Planar squeezing of a spin 5: bounds from sums of squares

How closely can a spin have both S_x = 3 and S_y = 0? The mean of (S_x − 3)² + S_y² is that of H + 9. On the 11 states of S = 5, with [S_x, S_y] = iS_z,
H = S_x² + S_y² − 6 S_x.
Bound the lowest eigenvalue E.

Bounds are rounded outwards (lower ones down, upper ones up). Gaps and percentages come from the printed numbers, unless stated otherwise.

A coherent state along the unit vector n has ⟨S_x²⟩ = 22.5 n_x² + 2.5, so ⟨H⟩ = 22.5 n_x² + 22.5 n_y² − 30 n_x + 5. At n = (0.67, 0, √0.5511), E ≤ −4.999. At the unrounded minimum the curvatures of ⟨H⟩/S are 5.000 and 9.000, so harmonic fluctuations would lower its −5.0000 by (√9.000 − √5.000)²/4, to −5.1459 (uncertified). With m the projection on the unrounded best n, the states m = 4 and 3 lie 7.00 and 13.3 above m = 5, and |⟨5|H|3⟩| ≈ 1.49. Mixing m ≥ 3 gives E ≤ −5.1724, m ≥ 1 gives E ≤ −5.2231 and m ≥ −3 gives E ≤ −5.3464.

Berezin–Lieb. H is an integral over coherent-state projectors, which resolve the identity, of a function found by S_x → 6 n_x and S_x² → 6·6.5 n_x² − 3. So E is at least that function's minimum on the sphere. The function is 39 n_x² + 39 n_y² − 36 n_x − 6. Completing squares, E ≥ −6 − 18²/39 ≥ −14.308.

Real squares. No multiple of the Casimir S_x² + S_y² + S_z² = 30 is needed. Completing each square, E ≥ 0 − 3² ≥ −9.000. Equality would need the sharp values S_x = 3 and S_y = 0, against ΔS_y ΔS_z ≥ |⟨S_x⟩|/2 = 1.5.

Complex squares are positive too, and bring in the commutators:
A = 1.005 S_x − 2.965, A†A = 1.010025 S_x² − 5.95965 S_x + 8.791225,
B = 0.005 S_z − 0.07 iS_y, B†B = 0.0049 S_y² + 0.000025 S_z² − 0.00035 S_x.
With 0.005 times the Casimir,
H + 0.15 = 1.005 S_x² + 1.005 S_y² + 0.005 S_z² − 6 S_x = A†A/1.005 + B†B/0.005 + r S_y² − 2.965²/1.005,
where r = 1.005 − 0.07²/0.005 ≈ 0.025 > 0. So E ≥ −0.15 − 2.965²/1.005 ≥ −8.898.

Diagonalization gives E ≤ −5.508523, which is about 0.509 below the best coherent state's −5.0000. Gaps are shares of that 0.509. The ground state's unrounded moments give ⟨A†A/1.005⟩ ≈ 2.6, ⟨B†B/0.005⟩ ≈ 0.76 and ⟨r S_y²⟩ ≈ 0.024. The harmonic estimate is too high by 71%. The best sums of squares of polynomials of degree d in the spin give these bounds, beside the (uncertified) moments of their dual solutions. Each row has its own certificate, which isn't printed, so d = 1 can beat the rounded squares above.
d | operators | E ≥ | gap | ⟨S_x²⟩ | ⟨S_y²⟩ | ⟨S_z²⟩ | ⟨S_x⟩ | time
1 | 4 | −8.894852 | 665% | 8.71 | 0.10 | 21.19 | 2.95 | 20 ms
2 | 9 | −5.540357 | 6.3% | 15.82 | 0.96 | 13.21 | 3.72 | 70 ms
3 | 16 | −5.508714 | 0.038% | 16.02 | 0.97 | 13.01 | 3.75 | 0.2 s
4 | 25 | −5.508524 | 0.00020% | 16.02 | 0.97 | 13.01 | 3.75 | 0.4 s
exact | – | −5.508524 | – | 16.02 | 0.97 | 13.01 | 3.75 | –

For other spins, with the linear terms multiplied by S/5, the energy, that scale and each method's gap are below. The row S = 5 uses the figures above, and the others unrounded ones.
S | E ≤ | scale | Berezin–Lieb | real squares | d = 1 | d = 2
5/2 | −0.750 | 0.438 | 1078% | 342% | 324% | 0.080%
5 | −5.508 | 0.509 | 1729% | 686% | 665% | 6.3%
10 | −28.240 | 0.345 | 4978% | 2247% | 2212% | 51%
20 | −128.169 | 0.477 | 7017% | 3318% | 3290% | 38%